A ladder of bounds on the lowest ¹A₁, ³B₂ and ¹B₂ levels of two electrons on three charges 2/3 (isosceles triangle with apex angle 120°, R = 2 bohr)

Two electrons move in the continuum around fixed point charges: X(1) and X(3) are each a distance R from X(2), at an angle of 120°, where R = 2. In atomic units Ĥ = h₁ + h₂ + 1/r₁₂, with h = −∇²/2 − (2/3)/r_X(1) − (2/3)/r_X(2) − (2/3)/r_X(3). Energies omit the Coulomb energy among the centres, 2·(4/9)/2 + (4/9)/3.464 ≈ 0.573. The point group is C2v, with X(1) at (0, 1.73, −0.33), X(2) at (0, 0, 0.67) and X(3) at (0, −1.73, −0.33). In each of the sectors ¹A₁ (totally symmetric), ³B₂ (transforming like y) and ¹B₂, the levels are E₀ ≤ E₁ ≤ …, with each multiplet counted once. Enclose E₀.

Bounds are rounded outwards (lower ones and ρ down, upper ones up). Percentage gaps come from the printed numbers.

The simplest bound unites the centres. With the hydrogen-like g_A = −∇²/2 − 2/r_A, h = (1/3)g_X(1) + (1/3)g_X(2) + (1/3)g_X(3), so dropping the repulsion and filling each g's shells gives at least −4 for singlets (1s²) and −2.5 for triplets (1s 2s). The states of h below −0.095 are counted by the eigenvalues above 1 of its Birman–Schwinger kernel. Expanding that in 1518 Sturmians, with a bound on the rest, shows that eigenvalue number 31 is at most 0.958, so there are only 30: 13×a₁ + 7×b₂ + 7×b₁ + 3×a₂. Gaussian orbitals |i⟩ approximate those, and 5×a₁ + 2×b₂ + a₂ + 2×b₁ more allow for correlation. Bounds on their residuals prove h ≥ Σ eᵢ|i⟩⟨i| − 0.095(1 − P), where P projects on all 40. These are the main ones used below, with their radius about the centre of charge, their mean inverse distance from each kind of centre (which shows where they sit) and their e:

orbital | √⟨r²⟩ | ⟨1/r_X(1)⟩ | ⟨1/r_X(2)⟩ | e
1a₁ | 1.88 | 0.56 | 0.78 | −0.8773
1b₂ | 2.73 | 0.58 | 0.43 | −0.5710
2a₁ | 3.27 | 0.36 | 0.46 | −0.4240
3a₁ | 4.8 | 0.26 | 0.33 | −0.3256
2b₂ | 6.0 | 0.23 | 0.22 | −0.2327
3b₂ | 6.2 | 0.22 | 0.21 | −0.2257
4b₂ | 10 | 0.13 | 0.13 | −0.1290

¹A₁ has 18·19/2 (a₁⊗a₁) + 9·10/2 (b₂⊗b₂) + 9·10/2 (b₁⊗b₁) + 4·5/2 (a₂⊗a₂) = 271 configurations. ³B₂ has 18·9 (a₁⊗b₂) + 9·4 (b₁⊗a₂) = 198 configurations. ¹B₂ has 18·9 (a₁⊗b₂) + 9·4 (b₁⊗a₂) = 198 configurations. Without repulsion a configuration has its bare energy, the sum of its e. A state with an electron outside P is only known to lie above −0.8773 − 0.095 = −0.9723, a ceiling on every bound from these orbitals. Bazley's projection restores part of the repulsion: by Cauchy–Schwarz, 1/r₁₂ is at least the operator that is (Q r₁₂ Q)⁻¹ on a set Q of configurations and 0 elsewhere, so that replacement lowers every level.

Alone in Q, a configuration is lifted by 1/⟨r₁₂⟩, which is less than its true ⟨1/r₁₂⟩, while the others stay at their bare energies. The lowest few are:

sector | configuration | bare | ⟨r₁₂⟩ | bare + 1/⟨r₁₂⟩ | ⟨1/r₁₂⟩
¹A₁ | (1a₁)² | −0.8773 − 0.8773 = −1.7546 | 2.409 | −1.34 | 0.544
¹A₁ | 1a₁ 2a₁ | −0.8773 − 0.4240 = −1.3013 | 3.189 | −0.99 | 0.425
¹A₁ | 1a₁ 3a₁ | −0.8773 − 0.3256 = −1.2029 | 4.716 | −0.99 | 0.301
¹A₁ | (1b₂)² | −0.5710 − 0.5710 = −1.1420 | 3.455 | −0.85 | 0.412
³B₂ | 1a₁ 1b₂ | −0.8773 − 0.5710 = −1.4483 | 3.548 | −1.17 | 0.325
³B₂ | 1a₁ 2b₂ | −0.8773 − 0.2327 = −1.1100 | 5.851 | −0.94 | 0.205
³B₂ | 1a₁ 3b₂ | −0.8773 − 0.2257 = −1.1030 | 6.061 | −0.94 | 0.199
³B₂ | 1a₁ 4b₂ | −0.8773 − 0.1290 = −1.0063 | 9.604 | −0.90 | 0.127
¹B₂ | 1a₁ 1b₂ | −0.8773 − 0.5710 = −1.4483 | 2.531 | −1.05 | 0.525
¹B₂ | 1a₁ 2b₂ | −0.8773 − 0.2327 = −1.1100 | 5.823 | −0.94 | 0.221
¹B₂ | 1a₁ 3b₂ | −0.8773 − 0.2257 = −1.1030 | 6.023 | −0.94 | 0.217
¹B₂ | 1a₁ 4b₂ | −0.8773 − 0.1290 = −1.0063 | 9.600 | −0.90 | 0.129

With Q made of all configurations of the lowest orbitals (25 s in all), each sector's first two levels are bounded as follows:

orbitals | size of Q in ¹A₁ | E₀ ≥ | E₁ ≥ | size of Q in ³B₂ | E₀ ≥ | E₁ ≥ | size of Q in ¹B₂ | E₀ ≥ | E₁ ≥
1 | 1 | −1.3395 | −1.3013 | 0 | −1.4483 | −1.1100 | 0 | −1.4483 | −1.1100
2 | 2 | −1.3343 | −1.3013 | 1 | −1.1665 | −1.1100 | 1 | −1.1100 | −1.1030
3 | 4 | −1.3317 | −1.2029 | 2 | −1.1660 | −1.1100 | 2 | −1.1100 | −1.1030
4 | 5 | −1.3302 | −1.2029 | 2 | −1.1660 | −1.1100 | 2 | −1.1100 | −1.1030
6 | 12 | −1.3251 | −1.0844 | 4 | −1.1606 | −1.1100 | 4 | −1.1100 | −1.1030
9 | 18 | −1.3244 | −1.0844 | 13 | −1.1588 | −1.0063 | 13 | −1.0541 | −1.0063
13 | 34 | −1.3233 | −1.0431 | 21 | −1.1587 | −1.0063 | 21 | −1.0540 | −1.0063
30 | 153 | −1.3208 | −0.9971 | 112 | −1.1568 | ceiling | 112 | −1.0527 | ceiling
35 | 202 | −1.3189 | −0.9956 | 152 | −1.1551 | ceiling | 152 | −1.0483 | ceiling
40 | 271 | −1.3079 | −0.9938 | 198 | −1.1500 | ceiling | 198 | −1.0440 | ceiling

For a normalized ψ of K symmetrized correlated Gaussians, λ = ⟨Ĥ⟩ is an upper bound and r = (Ĥ − λ)ψ is the residual. If λ < ρ ≤ E₁, then (Ĥ − E₀)(Ĥ − ρ) ≥ 0, which gives Temple's E₀ ≥ λ − ‖r‖²/(ρ − λ). Even with half its kinetic energy, h is certified to stay above −1.18. So with T the electrons' kinetic energy and any s > 0, Ĥ + c ≥ (T + s)/2 for c = 2.36 + s/2. Dividing the product by Ĥ + c discounts the residual's short wavelengths, and gives the weighted bound E₀ ≥ λ − μ(ρ + c)/(ρ − λ) for a certified μ ≥ 2⟨r|(T + s)⁻¹|r⟩. Both norms are rounded up far enough to cover the rounding of λ.

¹A₁ has ρ = −0.994, s = 0.5 and c = 2.61:

K | λ | ‖r‖² | μ | Temple's bound | weighted bound | seconds
4 | −1.284 | 0.194 | 0.0274 | −1.953 | −1.437 | 0.2
8 | −1.2935 | 0.120 | 0.00889 | −1.695 | −1.3415 | 0.5
16 | −1.29662 | 0.0601 | 0.00154 | −1.496 | −1.30485 | 1.3
32 | −1.29714 | 0.0310 | 0.000253 | −1.400 | −1.29849 | 3.0
64 | −1.297234 | 0.0104 | 2.64×10⁻⁵ | −1.3316 | −1.297375 | 6.9
128 | −1.2972431 | 0.00404 | 3.00×10⁻⁶ | −1.3106 | −1.2972591 | 21
256 | −1.29724403 | 0.00166 | 4.18×10⁻⁷ | −1.30272 | −1.29724626 | 76

In the last row ρ − λ = 0.30324403, so the weighted bound subtracts 4.18×10⁻⁷·1.616/0.30324403 ≤ 0.00000223.

³B₂ has ρ = −0.973, s = 0.5 and c = 2.61:

K | λ | ‖r‖² | μ | Temple's bound | weighted bound | seconds
4 | −1.136 | 0.144 | 0.0195 | −2.020 | −1.332 | 0.2
8 | −1.1426 | 0.108 | 0.00846 | −1.780 | −1.2243 | 0.4
16 | −1.1458 | 0.0498 | 0.00170 | −1.434 | −1.1620 | 0.9
32 | −1.14645 | 0.0265 | 0.000236 | −1.300 | −1.14868 | 2.4
64 | −1.146538 | 0.0112 | 2.50×10⁻⁵ | −1.2111 | −1.146774 | 6.5
128 | −1.1465473 | 0.00416 | 3.11×10⁻⁶ | −1.1706 | −1.1465767 | 18
256 | −1.14654829 | 0.00180 | 4.71×10⁻⁷ | −1.1570 | −1.14655274 | 81

In the last row ρ − λ = 0.17354829, so the weighted bound subtracts 4.71×10⁻⁷·1.637/0.17354829 ≤ 0.00000445.

¹B₂ has ρ = −0.973, s = 0.5 and c = 2.61:

K | λ | ‖r‖² | μ | Temple's bound | weighted bound | seconds
4 | −1.011 | 0.179 | 0.0448 | −5.73 | −2.941 | 0.3
8 | −1.028 | 0.116 | 0.0133 | −3.14 | −1.424 | 0.6
16 | −1.0333 | 0.0688 | 0.00316 | −2.18 | −1.1191 | 1.2
32 | −1.0345 | 0.0327 | 0.000576 | −1.567 | −1.0499 | 2.7
64 | −1.03472 | 0.0136 | 6.45×10⁻⁵ | −1.256 | −1.03644 | 7.7
128 | −1.034749 | 0.00497 | 7.57×10⁻⁶ | −1.1153 | −1.034950 | 24
256 | −1.0347522 | 0.00237 | 1.01×10⁻⁶ | −1.0732 | −1.0347790 | 81

In the last row ρ − λ = 0.0617522, so the weighted bound subtracts 1.01×10⁻⁶·1.637/0.0617522 ≤ 0.0000268.

Here are the lower bounds together. In brackets is each one's gap to the best upper bound, relative to the ionization energy (the ion's ground energy, from a separate trial function, less this level's upper bound: −0.877 + 1.297 = 0.420 for ¹A₁, −0.877 + 1.146 = 0.269 for ³B₂, −0.877 + 1.034 = 0.157 for ¹B₂).

method | ¹A₁ | ³B₂ | ¹B₂
united centres | −4 (644%) | −2.5 (503%) | −4 (1889%)
bare | −1.7546 (109%) | −1.4483 (112%) | −1.4483 (263%)
Bazley, one configuration | −1.3395 (10%) | −1.1665 (7.4%) | −1.1100 (48%)
Bazley, 40 orbitals | −1.3079 (2.5%) | −1.1500 (1.3%) | −1.0440 (5.9%)
Temple | −1.30272 (1.3%) | −1.1570 (3.9%) | −1.0732 (24%)
weighted | −1.29724626 (0.00053%) | −1.14655274 (0.0017%) | −1.0347790 (0.017%)
E₀ ∈ | [−1.29724626, −1.29724403] | [−1.14655274, −1.14654829] | [−1.0347790, −1.0347522]

³B₂ − ¹A₁ is in [0.15069129, 0.15069797], and the first row whose bound on ³B₂ proves that order is "Bazley, one configuration". ¹B₂ − ¹A₁ is in [0.26246503, 0.26249406], and the first row whose bound on ¹B₂ proves that order is "Bazley, one configuration". Adding at most 0.573 for the centres puts ¹A₁ below −0.724, at least 0.279 below separated centres with one 1s electron on a charge 2/3 and one 1s electron on another charge 2/3 (−2/9 − 2/9 = −4/9), which is not the only way to break up. Adding at most 0.573 for the centres puts ³B₂ below −0.573, at least 0.128 below separated centres with one 1s electron on a charge 2/3 and one 1s electron on another charge 2/3. The lowest triplet is ³B₂, as the same methods give ³A₁ ≥ −1.0277, ³B₁ ≥ −1.0078 and at least −0.9723 in every other sector. The last trial functions have these means, which are not bounds (Σ runs over the electrons, and equivalent centres are averaged):

state | kinetic energy | r₁₂ | 1/r₁₂ | Σ1/r_X(1) | Σ1/r_X(2)
¹A₁ | 0.601 | 3.22 | 0.383 | 1.058 | 1.306
³B₂ | 0.729 | 4.12 | 0.277 | 1.068 | 1.095
¹B₂ | 0.594 | 4.35 | 0.299 | 0.897 | 1.098